A moment hierarchy for Cr₇Cu as a ring of 8

Sites 1…7 are Cr³⁺ (s = 3/2); site 8 is Cu²⁺ (s = 1/2). H = Σ J Sᵢ·Sⱼ over 8 bonds (model values, cm⁻¹):
J = 20 on 1–8, 7–8
J = 12 on 1–2, 2–3, 3–4, 4–5, 5–6, 6–7
It has 32,768 states and 2 site symmetries. Enclose its ground-state energy E₀.

Bounds are rounded outwards (lower ones down, upper ones up). Gaps and percentages come from the printed bounds.

Luttinger–Tisza. As a matrix, J + diag(μ) ⪰ 0 for μ = 21 on {1,7}, 24 on {2,6}, 24.1 on {3,4,5} and 89.5 on {8}. Then H + ½Σ μSᵢ² is a sum of squares, and E₀ ≥ −½Σ μ s(s+1) = −½(2×21×3.75 + 2×24×3.75 + 3×24.1×3.75 + 89.5×0.75) ≥ −337.88. With s² instead, unentangled states have ⟨H⟩ ≥ −193.78.

Or split H into solvable pieces and their symmetry images, and add up the minima. S(A) sums the spins on the sites A:
  12 S₂·S(1,3) ≥ −12×(3/2)×(3 + 1) = −72; likewise S₆·S(5,7)
  12 S₄·S(3,5) ≥ −12×(3/2)×(3 + 1) = −72
  20 S₈·S(1,7) ≥ −20×(1/2)×(3 + 1) = −40
So E₀ ≥ −2×72 − 72 − 40 = −256. Luttinger–Tisza's optimum would make 20 S₈·S(1,7) ≈ −67, below its minimum.

From above, couple spins of sizes a and b to c (a ⊗ b → c), step by step. In a coupled state Sᵢ acts as gᵢS(A) (projection theorem), with g = 1 at first. Joining A to B adds the energy K times the product S(A)·S(B), where K = Σ J gᵢgⱼ over the bonds between them:
  Align S(1,3) to 3: g = 1/2.
  Align S(6,8) to 2: g = 1/4 for s = 1/2 and 3/4 for s = 3/2.
  S(1,3) with S₂, 3 ⊗ 3/2 → 3/2: product (3.75 − 12 − 3.75)/2 = −6, K = 2×12×(1/2) = 12, energy −72; g scales by (12 − 6)/3.75 = 8/5 and −3/5.
  S(1,2,3) with S₅, 3/2 ⊗ 3/2 → 3: product (12 − 3.75 − 3.75)/2 = 2.25, K = 0, energy 0; g scales by 1/2 and 1/2.
  S(1,2,3,5) with S₄, 3 ⊗ 3/2 → 3/2: product (3.75 − 12 − 3.75)/2 = −6, K = 12×(2/5) + 12×(1/2) = 10.8, energy −64.8; g scales by (12 − 6)/3.75 = 8/5 and −3/5.
  S(1…5) with S₇, 3/2 ⊗ 3/2 → 3: product (12 − 3.75 − 3.75)/2 = 2.25, K = 0, energy 0; g scales by 1/2 and 1/2.
  S(1…5,7) with S(6,8), 3 ⊗ 2 → 1: product (2 − 12 − 6)/2 = −8, K = 20×(1/4)×(8/25) + 12×(2/5)×(3/4) + 12×(1/2)×(3/4) + 20×(1/4)×(1/2) = 12.2, energy −97.6.
So E₀ ≤ −72 − 64.8 − 97.6 = −234.4, with S = 1.

Matrix-product states of spin 1 keeping 10, 30 and 34 multiplets (0.7 s) certify E₀ ≤ −245.95, −246.01 and −246.01. From below, minimize ⟨H⟩ over moments that obey ⟨O†O⟩ ≥ 0 for O in a growing span of operators, and two commutator conditions that any ground state meets. Quadratics are Sᵢ·Sⱼ, Sᵢ×Sⱼ and the symmetric traceless tensors SᵢᵃSⱼᵇ (also with i = j). Gaps are relative to the best trial energy, −246.01:
  the identity and the 8 spins, which is Luttinger–Tisza with the best μ (16 moments, <0.1 s): E₀ ≥ −337.09, gap 37%
  + quadratics on the 8 bonds (86 moments, <0.1 s): E₀ ≥ −251.66, gap 2.3%
  + quadratics on 16 pairs within distance 2 (180 moments, 0.1 s): E₀ ≥ −249.06, gap 1.2%
  + quadratics on all 28 pairs (214 moments, 0.3 s): E₀ ≥ −247.52, gap 0.61%
  + ⟨[H, Sᵢ·Sⱼ×Sₖ]⟩ = 0 (214 moments, 0.3 s): E₀ ≥ −247.28, gap 0.52%
  + ⟨[O†, [H, O]]⟩ ≥ 0 (214 moments, 1 s): E₀ ≥ −247.03, gap 0.41%
  + Sᵢ(Sⱼ·Sₖ) and Sᵢ·Sⱼ×Sₖ on connected sites (496 moments, 1 s): E₀ ≥ −246.25, gap 0.098%
So −30.782 ≤ E₀/8 ≤ −30.751. Entanglement gains at least −193.78 + 246.01 = 52.23 cm⁻¹, and the enclosure's width, 0.24, is 0.46% of that.

The quadratics gain 89.57 in reaching −247.52. That bound falls to −251.02 (4% of the gain lost) without Sᵢ·Sⱼ, falls to −272.10 (27% of the gain lost) without Sᵢ×Sⱼ and falls to −247.60 (under 1% of the gain lost) without the tensors.

Uncertified mean ⟨Sᵢ·Sⱼ⟩ in the last relaxation (trial state in brackets), for 17 of the 28 pairs:
  distance 1: −3.02 (−3.02) on 2 pairs like 1–2, −0.96 (−0.96) on 2 pairs like 1–8, −2.78 (−2.78) on 2 pairs like 2–3, −2.86 (−2.85) on 2 pairs like 3–4
  distance 2: 2.04 (2.04) on 2 pairs like 1–3, 1.83 (1.83) on 1–7, 1.91 (1.92) on 2 pairs like 2–4
  distance 3: −1.87 (−1.89) on 2 pairs like 1–4
  distance 4: 1.70 (1.71) on 2 pairs like 1–5
The pieces' gap of 4.1% arises as the trial state's unrounded correlations give 12 S₂·S(1,3) ≈ −69.6 against −72, 12 S₄·S(3,5) ≈ −68.5 against −72 and 20 S₈·S(1,7) ≈ −38.3 against −40.

With ⟨H⟩ at most the trial energy, quadratics and commutators certify that in any ground state ⟨Sᵢ·Sⱼ⟩, averaged over the 2 pairs like 2–3, is in [−2.87, −2.68], below the unentangled limit −2.25. Likewise 1.8 ≤ S(S+1) ≤ 2.5, so the total spin is 1. As no loop is frustrated, Lieb–Mattis agrees.